An interlayer exciton in a magnetic field

The carriers' planes are d = 5 apart, so v = 1/√(r² + 25). In excitonic units the relative motion in the continuum plane has H = −½∇² + V, with V = −v + 0.0003125r² for equal masses and zero pseudomomentum in a field B = 0.05. Enclose E, the second level with angular momentum m = 2.

Bounds are rounded outwards (lower ones down, upper ones up), and coefficients so as to lower each tangent and raise the parabola. Gaps and percentages come from the printed numbers.

On radial functions, with measure r dr, H = −½(d²/dr² + (1/r)d/dr) + 2/r² + V. Near 0, v ≈ 0.2 − 0.004r², and far out v ≈ 1/r − 12.5/r³. Since V ≥ −1/r, the Coulomb level with one node, n = 7/2, gives E ≥ −1²/(2·3.5²) = −2/49. V is convex in 1/r, so it lies above its tangent at r = 9.5, 0.0644 − 1.229/r. Hence E ≥ 0.0644 − 1.229²/(2·3.5²) ≥ 0.0027. V is concave in r², so it lies below the parabola −0.1096 + 0.0005401r² that touches at r = 12. Its frequency is ω = √0.0010802, so E ≤ −0.1096 + 5ω ≤ 0.0548.

Some values, each from the unrounded v:
r | r·v | V | tangent | parabola
0.3 | 0.0599 | −0.200 | −4.03 | −0.110
1 | 0.196 | −0.196 | −1.16 | −0.109
3 | 0.514 | −0.169 | −0.345 | −0.105
6 | 0.768 | −0.117 | −0.140 | −0.0902
9 | 0.874 | −0.0718 | −0.0722 | −0.0659
10 | 0.894 | −0.0582 | −0.0585 | −0.0556
20 | 0.970 | 0.0765 | 0.00295 | 0.106
30 | 0.986 | 0.248 | 0.0234 | 0.376
60 | 0.997 | 1.11 | 0.0439 | 1.83

Temple's E ≥ ⟨H⟩ − variance/(ρ − ⟨H⟩) needs a floor ρ under all but two levels of m = 2. The tangent at r = 12, with n = 9/2, gives 0.1236 − 1.867²/(2·4.5²) ≥ 0.0375, which is below E. Counting nodes in a staircase below V gives ρ = 0.0963.

Lehmann's and Ritz's bounds from r² (1 + αr)exp(−αr), with a geometric sequence of α chosen afresh in each row. The moments (uncertified) are Ritz's, and the variance is that of the mixture with the highest Temple bound. Gaps are relative to the last ⟨v⟩.
functions | first α | ratio | ⟨r⟩ | ⟨v⟩ | variance | lower | upper | gap/⟨v⟩ | seconds, given the α
2 | 0.39 | 1.2 | 11.9 | 0.0910 | 0.0014 | 0.019 | 0.049 | 0.34 | 0.009
3 | 0.46 | 1.2 | 11.6 | 0.0901 | 4.1e-4 | 0.0353 | 0.0426 | 0.083 | 0.01
4 | 0.5 | 1.2 | 11.6 | 0.0889 | 1.8e-4 | 0.0385 | 0.0413 | 0.032 | 0.01
6 | 0.4 | 1.2 | 11.6 | 0.0883 | 2.5e-5 | 0.04014 | 0.04053 | 0.0044 | 0.02
9 | 0.2 | 1.2 | 11.6 | 0.0882 | 1.2e-5 | 0.040371 | 0.040454 | 9.4e-4 | 0.02
13 | 0.3 | 1.2 | 11.6 | 0.0883 | 6.3e-7 | 0.0404319 | 0.0404386 | 7.6e-5 | 0.03
18 | 0.2 | 1.2 | 11.6 | 0.0883 | 3.8e-8 | 0.04043746 | 0.04043808 | 7.0e-6 | 0.04

So 0.04043746 ≤ E ≤ 0.04043808. Half of the variance comes from r < 3.5 with two functions, and from r < 25 with 18. Relative to ⟨v⟩, the earlier lower bounds fall short of the best upper one by 92% (Coulomb) and 43% (tangent).

Varying B:
B | tangent | parabola | lower | upper
0.0175 | −0.02916 | −0.0024 | −0.016183 | −0.016181
0.035 | −0.0139 | 0.0266 | 0.012249 | 0.012252
0.05 | 0.0027 | 0.0548 | 0.040437 | 0.040439
0.07 | 0.0275 | 0.0947 | 0.080847 | 0.080886
0.14 | 0.1256 | 0.2463 | 0.234458 | 0.234504